Temple's inequality for a quadratic-plus-sextic potential on the line

(a) A particle on the line has H = −d²/dx² + V with V = 4x⁶ + 9x² (ħ²/2m = 1). E₀ is its lowest energy. Enclose E₀ from the mean and variance of H in simple states, with a proved bound on the next level.
(b) E₀ is its lowest energy among odd states. The rest is as in (a).

Bounds are rounded outwards (lower ones down, upper ones up), and energy variances are rounded up. Gaps and percentages come from the rounded numbers as printed.

(a) The ground state has no node, so work among even states. By symmetry all formulas are written for x > 0.

Let E₁ be the next level in this sector. The harmonic potential V₀ = 16x² has levels eₙ = 4(4n + 1). Since
  V − V₀ + 29/8 = 4x⁶ − 7x² + 29/8 = 4x²(x² − 3/4)² + 6(x² − 37/48)² + 23/384 ≥ 0
min–max gives E₁ ≥ 20 − 29/8 = 131/8.

If E₁ ≥ ρ, then (H − E₀)(H − ρ) ≥ 0, so a state of mean energy η < ρ and variance σ² gives Temple's bounds η − σ²/(ρ − η) ≤ E₀ ≤ η. Take ρ = 131/8.

For ψ = φ = e^(−7x²/4), (H − 7/2)ψ = (4x⁶ − 13x²/4)φ. Averaging over the normalized φ², ⟨xⁿ⁺²⟩/⟨xⁿ⟩ = (n + 1)/7, so ⟨x²⟩ = 1/7, ⟨x⁴⟩ = 3/49, ⟨x⁶⟩ = 15/343, ⟨x⁸⟩ = 15/343 and ⟨x¹²⟩ = 1485/16807. Then
  (ψ, (H − 7/2)ψ) = ⟨4x⁶ − 13x²/4⟩ = 60/343 − 13/28 = −397/1372
  ‖(H − 7/2)ψ‖² = ⟨16x¹² − 26x⁸ + 169x⁴/16⟩ = 23760/16807 − 390/343 + 507/784 = 248301/268912
so η = 7/2 − 397/1372 = 4405/1372 and σ² = 248301/268912 − (397/1372)² < 0.84. Thus E₀ ≥ 4405/1372 − 0.84/(131/8 − 4405/1372) > 3.146.

So 3.146 ≤ E₀ ≤ 3.211, a gap of 2.0% of the zero-point energy. Numerically (uncertified) E₀ ≈ 3.1940. On the same scale the lower bound misses it by 1.5%, and the upper by 0.53%. Weinstein's η − σ, which is first order in σ, gives only E₀ ≥ 2.294 for this state.

(b) Writing ψ = xf(|x|) makes f a radial function in 3 dimensions, with ∇²f = f″ + 2f′/x and weight x². Below, x stands for |x|.

The harmonic potential V₀ = 16x² has levels eₙ = 4(4n + 3). Since
  V − V₀ + 29/8 = 4x⁶ − 7x² + 29/8 = 4x²(x² − 3/4)² + 6(x² − 37/48)² + 23/384 ≥ 0
min–max gives E₁ ≥ 28 − 29/8 = 195/8.

Take ρ = 195/8.

For f = φ = e^(−2x²), (H − 12)f = (4x⁶ − 7x²)φ. Averaging over the normalized φ², ⟨xⁿ⁺²⟩/⟨xⁿ⟩ = (n + 3)/8, so ⟨x²⟩ = 3/8, ⟨x⁴⟩ = 15/64, ⟨x⁶⟩ = 105/512, ⟨x⁸⟩ = 945/4096 and ⟨x¹²⟩ = 135135/262144. Then
  (f, (H − 12)f) = ⟨4x⁶ − 7x²⟩ = 105/128 − 21/8 = −231/128
  ‖(H − 12)f‖² = ⟨16x¹² − 56x⁸ + 49x⁴⟩ = 135135/16384 − 6615/512 + 735/64 = 111615/16384
so η = 12 − 231/128 = 1305/128 and σ² = 111615/16384 − (231/128)² < 3.56. Thus E₀ ≥ 1305/128 − 3.56/(195/8 − 1305/128) > 9.944.

So 9.944 ≤ E₀ ≤ 10.196, a gap of 2.5% of the height above the bottom of the well. Numerically (uncertified) E₀ ≈ 10.1210. On the same scale the lower bound misses it by 1.7%, and the upper by 0.74%. Weinstein's η − σ, which is first order in σ, gives only E₀ ≥ 8.308 for this state.